Ising model on the square lattice, with J₁, J₃ and Y

The infinite square lattice consists of the integer points (x, y), with metric R² = x² + y². Each site has a spin σ = ±1, and H = Σ J σᵢσⱼ + Σ Y σᵢσⱼσₖσₗ, counting each pair once, with couplings labelled by symmetry class. Y acts on every image of the 4-site cluster (−1,0), (0,0), (1,0), (0,1) (4 per site).

class | R² | example | pairs per site
1 | 1 | (0,0) to (1,0) | 2
3 | 4 | (0,0) to (2,0) | 2

Bound the ground-state energy per site, E₀, for (J₁, J₃, Y) = (−4, 2, 1), (3, 3, −1), (3, −1, −1) and (−5, 3, −1).

With spatial averages C = ⟨σᵢσⱼ⟩ and U = ⟨σᵢσⱼσₖσₗ⟩, the energy per site is E = 2J₁C₁ + 2J₃C₃ + 4YU. An inequality that holds in every state of a small cluster can be averaged over all the cluster's symmetry images. That makes it a linear constraint on these moments in any configuration, periodic or not. Below, a, b, c, … are the values on a cluster's sites, in order, and brackets give the classes of their pairs. Each step adds a constraint that the last optimum violates, and minimizes E again. The steps were picked from a wider search, with the final certificate known.

For (−4, 2, 1), E = −8C₁ + 4C₃ + 4U. Term by term, E ≥ −16 at the moments (C₁, C₃, U) = (1, −1, −1).
On the straight row a (0,0), b (1,0), c (2,0) [ab, bc in class 1; ac in 3], ⟨(a−b+c)²⟩ = 3 − 4C₁ + 2C₃ ≥ 1, as the sum is odd, so L₁ = 1 − 2C₁ + C₃ ≥ 0. It was −2 at the last optimum; now linear programming gives E ≥ −8 at (1, 1, −1).
On the 4-site cluster a (−1,0), b (0,0), c (1,0), d (0,1), add these lines, whose means follow the arrows:
  −bd → −C₁
  −ac → −C₃
  abcd → U
Over 2⁴ states the least sum is −1, so L₂ = 1 − C₁ − C₃ + U ≥ 0. It was −2, but (1/3, −1/3, −1) still reaches −8.
On the centred square a (0,−1), b (−1,0), c (0,0), d (1,0), e (0,1), add:
  ae + bd → 2C₃
  abcd + abce + acde + bcde → 4U
Over 2⁵ states the least sum is −2, so L₃ = 1 + C₃ + 2U ≥ 0. It was −4/3; now E ≥ −6 at (1/2, 0, −1/2).
The certificate is E + 6 = (7/2)L₁ + L₂ + (3/2)L₃, in which no term is negative. From above, a search of periodic cells suggests σ = −1 only where y ≡ 0, 1 mod 4 (4-site cell). Per cell 2 of 8 and 4 of 8 pairs are antiparallel, which matches the optimum, so E₀ = −6.
Relative to the ordering energy (a uniformly random configuration’s energy minus this one’s), 6, the gap went 167%, 33%, 33%, 0, and dropping one constraint reopens it to 100% (L₁), 33% (L₂) or 33% (L₃). For general couplings the multipliers are (2J₃ − 3J₁ − 2Y)/4 on L₁, (2Y − J₁ − 2J₃)/2 on L₂ and (J₁ + 2J₃ + 6Y)/4 on L₃. Varying J₃ alone, the proof holds for −1 ≤ J₃ ≤ 3. Below −1 the structure is beaten by σ = +1 everywhere, with moments (1, 1, 1). Above 3 it is beaten by σ = −1 only where x − y ≡ 0, 1 mod 4 (4-site cell), with moments (0, −1, 0).

For (3, 3, −1), E = 6C₁ + 6C₃ − 4U. With L₁ to L₃, E ≥ −16 at (−1, −1, 1).
On the sites of L₁, (a+b+c)² ≥ 1 gives L₄ = 1 + 2C₁ + C₃ ≥ 0. It was −2; now E ≥ −10 at (0, −1, 1).
On the sites of L₂, add:
  −bd → −C₁
  ac → C₃
  −abcd → −U
Over 2⁴ states the least sum is −1, so L₅ = 1 − C₁ + C₃ − U ≥ 0. It was −1; now E ≥ −8 at (−1/3, −1/3, 1).
On the sites of L₃, add:
  ae + bd → 2C₃
  −(abcd + abce + acde + bcde) → −4U
Over 2⁵ states the least sum is −2, so L₆ = 1 + C₃ − 2U ≥ 0. It was −4/3; now E ≥ −6 at (0, −1, 0).
The certificate is E + 6 = 3L₄ + 2L₆ + (1 + C₃). Take σ = −1 only where x − y ≡ 0, 1 mod 4 (4-site cell). Per cell 4 of 8 and 8 of 8 pairs are antiparallel, which matches the optimum, so E₀ = −6.
Relative to the ordering energy, 6, the gap went 167%, 67%, 33%, 0, and dropping one constraint reopens it to 100% (L₄) or 33% (L₆). As U = −(1/2)L₆ + (1/2)(1 + C₃), any configuration within ε of E₀ has −(1/4)ε ≤ U ≤ (1/2)ε.

For (3, −1, −1), E = 6C₁ − 2C₃ − 4U. With L₁ to L₆, E ≥ −12 at (−1, 1, 1).
On the sites of L₂, add:
  bd → C₁
  −ac → −C₃
  −abcd → −U
Over 2⁴ states the least sum is −1, so L₇ = 1 + C₁ − C₃ − U ≥ 0. It was −2; now E ≥ −5 at (−1/2, 0, 1/2).
The certificate is E + 5 = (5/4)L₄ + (1/4)L₆ + (7/2)L₇. Take σ = −1 only where 2x + y ≡ 0, 1 mod 4 (4-site cell). Per cell 6 of 8 and 4 of 8 pairs are antiparallel, which matches the optimum, so E₀ = −5.
Relative to the ordering energy, 5, the gap went 140%, 0, and dropping one constraint reopens it to 33% (L₄), 6.7% (L₆) or 140% (L₇). For general couplings the multipliers are (3J₁ + 2J₃ + 2Y)/4 on L₄, (2J₃ − J₁ − 6Y)/4 on L₆ and (J₁ − 2J₃ − 2Y)/2 on L₇. Varying Y alone, the proof holds for −7/2 ≤ Y ≤ −5/6. Below −7/2 the structure is beaten by σ = +1 everywhere, with moments (1, 1, 1). Above −5/6 it is beaten by σ = −1 only where x + y ≡ 0 mod 2 (2-site √2×√2 cell), with moments (−1, 1, −1).

For (−5, 3, −1), E = −10C₁ + 6C₃ − 4U. With L₁ to L₇, E ≥ −8 at (1, 1, 1).
The certificate is E + 8 = 5L₁ + L₆ + 2(1 − U). Take σ = +1 everywhere. Per cell 0 of 2 and 0 of 2 pairs are antiparallel, which matches the optimum, so E₀ = −8.
Relative to the ordering energy, 8, dropping one constraint reopens the gap to 33% (L₁). Dropping just L₆ costs nothing. For general couplings the multipliers are −J₁ on L₁, J₁ + 2J₃ on L₆ and −2J₁ − 4J₃ − 4Y on (1 − U). Varying Y alone, the proof holds for Y ≤ −1/2. Above −1/2 the structure is beaten by σ = −1 only where x − y ≡ 0, 1 mod 4 (4-site cell), with moments (0, −1, 0).

The searches whose results were kept took 0.06 s, with candidate clusters and inequalities already listed.